Testing a bound from the variance for a linear rotor in an axial field

(a) A linear rotor has H = L² + V with V = cos²θ, in units of its rotational constant. E₀ is its lowest energy. The ground state has no node, so work among functions of θ alone. Here ∇²ψ = ψ″ + ψ′ cot θ, with weight sin θ. With c = cos θ ∈ [−1, 1], V = c². The state ψ = 1 + 2c² has mean energy η and variance σ². Let C = η − σ²/6, which is Temple's formula with the free problem's first spacing among states even in c. Prove or refute the claim E₀ ≥ C.
(b) As in (a), with V = 2 cos²θ (which becomes 2c²).

Bounds are rounded outwards (lower ones down, upper ones up), energy variances are rounded up, and in the proof C is rounded towards E₀. Gaps and percentages come from the rounded numbers as printed.

(a) For ψ = 1 + 2c², (H − 1)ψ = 2c⁴ + 11c² − 5. Averaging over the normalized measure, ⟨cⁿ⁺²⟩/⟨cⁿ⟩ = (n + 1)/(n + 3) and odd moments vanish, so ⟨c²⟩ = 1/3, ⟨c⁴⟩ = 1/5, ⟨c⁶⟩ = 1/7 and ⟨c⁸⟩ = 1/9. Then
  ‖ψ‖² = ⟨4c⁴ + 4c² + 1⟩ = 4/5 + 4/3 + 1 = 47/15
  (ψ, (H − 1)ψ) = ⟨4c⁶ + 24c⁴ + c² − 5⟩ = 4/7 + 24/5 + 1/3 − 5 = 74/105
  ‖(H − 1)ψ‖² = ⟨4c⁸ + 44c⁶ + 101c⁴ − 110c² + 25⟩ = 4/9 + 44/7 + 101/5 − 110/3 + 25 = 4808/315
so η = 1 + (74/105)/(47/15) = 403/329 and σ² = (4808/315)/(47/15) − (74/329)² < 4.83. Exactly, σ² = 1565404/324723, so C = 403/329 − (1565404/324723)/6 > 0.42146. Temple's inequality would need a proof that the rest of the spectrum among states even in c lies above 403/329 + 6 = 2377/329.

Take ψ = 1 − c²/6, so that ψ′ = (c/3) sin θ. Averaging over the normalized measure, ⟨cⁿ⁺²⟩/⟨cⁿ⟩ = (n + 1)/(n + 3) and odd moments vanish, so ⟨c²⟩ = 1/3, ⟨c⁴⟩ = 1/5 and ⟨c⁶⟩ = 1/7. Then
  norm = ⟨c⁴/36 − c²/3 + 1⟩ = 1/180 − 1/9 + 1 = 161/180
  kinetic = ⟨−c⁴/9 + c²/9⟩ = −1/45 + 1/27 = 2/135
  potential = ⟨c⁶/36 − c⁴/3 + c²⟩ = 1/252 − 1/15 + 1/3 = 341/1260
and E₀ ≤ (2/135 + 341/1260)/(161/180) = 1079/3381 < 0.31914. That is less than C, so the claim is false.

A valid lower bound. For real W(θ), integrating ‖ψ′ + Wψ‖² by parts gives H = A†A + U, with A = d/dθ + W and U = V + div W − W², where div W = W′ + W cot θ. As A†A ≥ 0, E₀ ≥ inf U, and a number lies under U if the difference can be written with no negative term. With W = ac sin θ, U = a²c⁴ + (−a² + 3a + 1)c² − a, and inf U is largest near a = −0.319. For W = −(5c/16) sin θ,
  div W = 5/16 − 15c²/16 and W² = 25c²/256 − 25c⁴/256
  U = 25c⁴/256 − 9c²/256 + 5/16
  U − 79/256 = 25c⁴/256 − 9c²/256 + 1/256 = (25/256)(c² − 1/5)² + c²/256 ≥ 0
so E₀ ≥ 79/256 > 0.30859.

So 0.30859 ≤ E₀ ≤ 0.31914, a gap of 3.3% of the zero-point energy. Numerically (uncertified) E₀ ≈ 0.319000. On the same scale the lower bound misses it by 3.3%, and the upper by 0.044%. C ≈ 0.421468 lies above the numerical E₀ by 32% of that scale. The next level among states even in c is near 6.53, against η ≈ 1.22.

(b) For ψ = 1 + 2c², (H − 2)ψ = 4c⁴ + 10c² − 6. Averaging over the normalized measure, ⟨cⁿ⁺²⟩/⟨cⁿ⟩ = (n + 1)/(n + 3) and odd moments vanish, so ⟨c²⟩ = 1/3, ⟨c⁴⟩ = 1/5, ⟨c⁶⟩ = 1/7 and ⟨c⁸⟩ = 1/9. Then
  ‖ψ‖² = ⟨4c⁴ + 4c² + 1⟩ = 4/5 + 4/3 + 1 = 47/15
  (ψ, (H − 2)ψ) = ⟨8c⁶ + 24c⁴ − 2c² − 6⟩ = 8/7 + 24/5 − 2/3 − 6 = −76/105
  ‖(H − 2)ψ‖² = ⟨16c⁸ + 80c⁶ + 52c⁴ − 120c² + 36⟩ = 16/9 + 80/7 + 52/5 − 40 + 36 = 6176/315
so η = 2 + (−76/105)/(47/15) = 582/329 and σ² = (6176/315)/(47/15) − (76/329)² < 6.21. Exactly, σ² = 2014576/324723, so C = 582/329 − (2014576/324723)/6 > 0.7349. Temple's inequality would need a proof that the rest of the spectrum among states even in c lies above 582/329 + 6 = 2556/329.

Take ψ = 1 − c²/4, so that ψ′ = (c/2) sin θ. Averaging over the normalized measure, ⟨cⁿ⁺²⟩/⟨cⁿ⟩ = (n + 1)/(n + 3) and odd moments vanish, so ⟨c²⟩ = 1/3, ⟨c⁴⟩ = 1/5 and ⟨c⁶⟩ = 1/7. Then
  norm = ⟨c⁴/16 − c²/2 + 1⟩ = 1/80 − 1/6 + 1 = 203/240
  kinetic = ⟨−c⁴/4 + c²/4⟩ = −1/20 + 1/12 = 1/30
  potential = ⟨c⁶/8 − c⁴ + 2c²⟩ = 1/56 − 1/5 + 2/3 = 407/840
and E₀ ≤ (1/30 + 407/840)/(203/240) = 30/49 < 0.6123. That is less than C, so the claim is false.

A valid lower bound. With W = ac sin θ, U = a²c⁴ + (−a² + 3a + 2)c² − a, and inf U is largest near a = −0.607. For W = −(3c/5) sin θ,
  div W = 3/5 − 9c²/5 and W² = 9c²/25 − 9c⁴/25
  U = 9c⁴/25 − 4c²/25 + 3/5
  U − 131/225 = 9c⁴/25 − 4c²/25 + 4/225 = (9/25)(c² − 2/9)² ≥ 0
so E₀ ≥ 131/225 > 0.5822.

So 0.5822 ≤ E₀ ≤ 0.6123, a gap of 4.9% of the zero-point energy. Numerically (uncertified) E₀ ≈ 0.61131. On the same scale the lower bound misses it by 4.8%, and the upper by 0.16%. C ≈ 0.73500 lies above the numerical E₀ by 20% of that scale. The next level among states even in c is near 7.08, against η ≈ 1.77.